Completing the square for H₄³⁺ as a square

Nuclei 1–4, each of charge 1, are fixed in order around a square of side 2.5 about the origin of the xy plane, with 1 on the x axis. An electron in ℝ³, at distances r₁, …, r₄ from them, has H = −½Δ − 1/r₁ − 1/r₂ − 1/r₃ − 1/r₄ in atomic units. We bound its ground energy E from below by an inequality that holds point by point.

Bounds are rounded outwards (lower ones down, upper ones up). Gaps, and the percentages of them closed, come from the printed numbers.

For any real vector field F, ‖∇ψ + Fψ‖² ≥ 0 shows that E is at least the infimum of W = V + ½div F − ½|F|², V being H's potential. With unit vectors uᵢ pointing away from the nuclei, div uᵢ = 2/rᵢ. So F = u₁ + u₂ + u₃ + u₄ cancels V exactly, but reaches |F| = 4 far away and proves only E ≥ −8.

The point group D₄h makes all 4 sites equivalent. The distances are
site | to 1 | to 2 | to 3 | to 4
1 | 0 | 2.5 | 3.54 | 2.5

Keep those cusps but let F = Σ fᵢuᵢ weaken with tᵢ = rᵢ/(rᵢ + 2.5). Then V + ½div F = Σ [(fᵢ − Zᵢ)/rᵢ + ½uᵢ·∇fᵢ], Zᵢ being the charges. Tuning the coefficients, and then searching among round ones nearby, gives
f₁ = 1 − 1.8t₁ − 2.6t₁² + 2.1t₁(t₂+t₄) − 0.4t₁t₃,
and the others by symmetry. Far away every t is 1, so Σ fᵢ = 4×0.4 = 1.6 and W = −1.28. At some nearer points, in floating point, with W from the two rounded columns before it:
point | all tᵢ | all fᵢ | V + ½div F | ½F² | W
centroid | 0.41 0.41 0.41 0.41 | 0.46 0.46 0.46 0.46 | −1.829 | 0.000 | −1.829
midway 1–2 | 0.33 0.33 0.53 0.53 | 0.64 0.64 0.21 0.21 | −1.663 | 0.070 | −1.733
2.5 beyond 1, seen from the centroid | 0.50 0.65 0.71 0.65 | 0.67 0.21 0.21 0.21 | −0.636 | 0.818 | −1.454
At a nucleus W stays finite, but can depend on the direction of approach: −1.81 ± 0.02 at 1. The lowest value that a search finds is −1.943, at the distances 2.1, 2.1, 2.1, 2.1 from the nuclei. Points prove nothing between them, so interval arithmetic covers space, up to symmetry, with about 10000 boxes, and proves W ≥ −1.95 in all of them and beyond. Hence E ≥ −1.95.

W is concave in the coefficients, so tuning them is a convex problem. The proved floors below come from unrounded coefficients, tuned with a penalty on their size and a margin far away to spare boxes; the last column is the optimum without those, on sample points and uncertified. If ten million boxes give no proof, the penalty is raised, and the table counts only the last try. Gaps are measured from the top of −1.8243 ≤ E ≤ −1.8231, which 20 Sturmian shells give in 1.3 s.
terms in fᵢ | coefficients | E ≥ | gap/(−E) | boxes | time | optimum
tᵢ | 1 | −3.01 | 65% | 1000 | 0.5 s | −2.98
up to tᵢ² | 2 | −3.01 | 65% | 1000 | 0.4 s | −2.97
up to tᵢ⁴ | 4 | −2.09 | 15% | 10000 | 0.5 s | −2.08
up to tᵢ², tᵢtⱼ | 4 | −1.917 | 5.2% | 70000 | 1.0 s | −1.912
up to tᵢ³, tᵢtⱼ | 5 | −1.88 | 3.1% | 200000 | 1.7 s | −1.877
up to tᵢ⁴, tᵢtⱼ, tᵢ²tⱼ, tᵢtⱼ² | 10 | −1.837 | 0.76% | 1000000 | 6.4 s | −1.836

From the optimum −2.97, two more powers of tᵢ close 78% of the gap, and the products tᵢtⱼ instead close 92%. In the second row, 96% of the optimum's Lagrange multipliers sit within 0.125 of {1–4}, where W swings over −2.53 ± 0.45 with the direction. With the products that swing is ± 0.07. Leaving out one product and its symmetric partners lowers the optimum −1.912 to −1.987 for t₁t₂ (2.5 apart) and −1.938 for t₁t₃ (3.54 apart).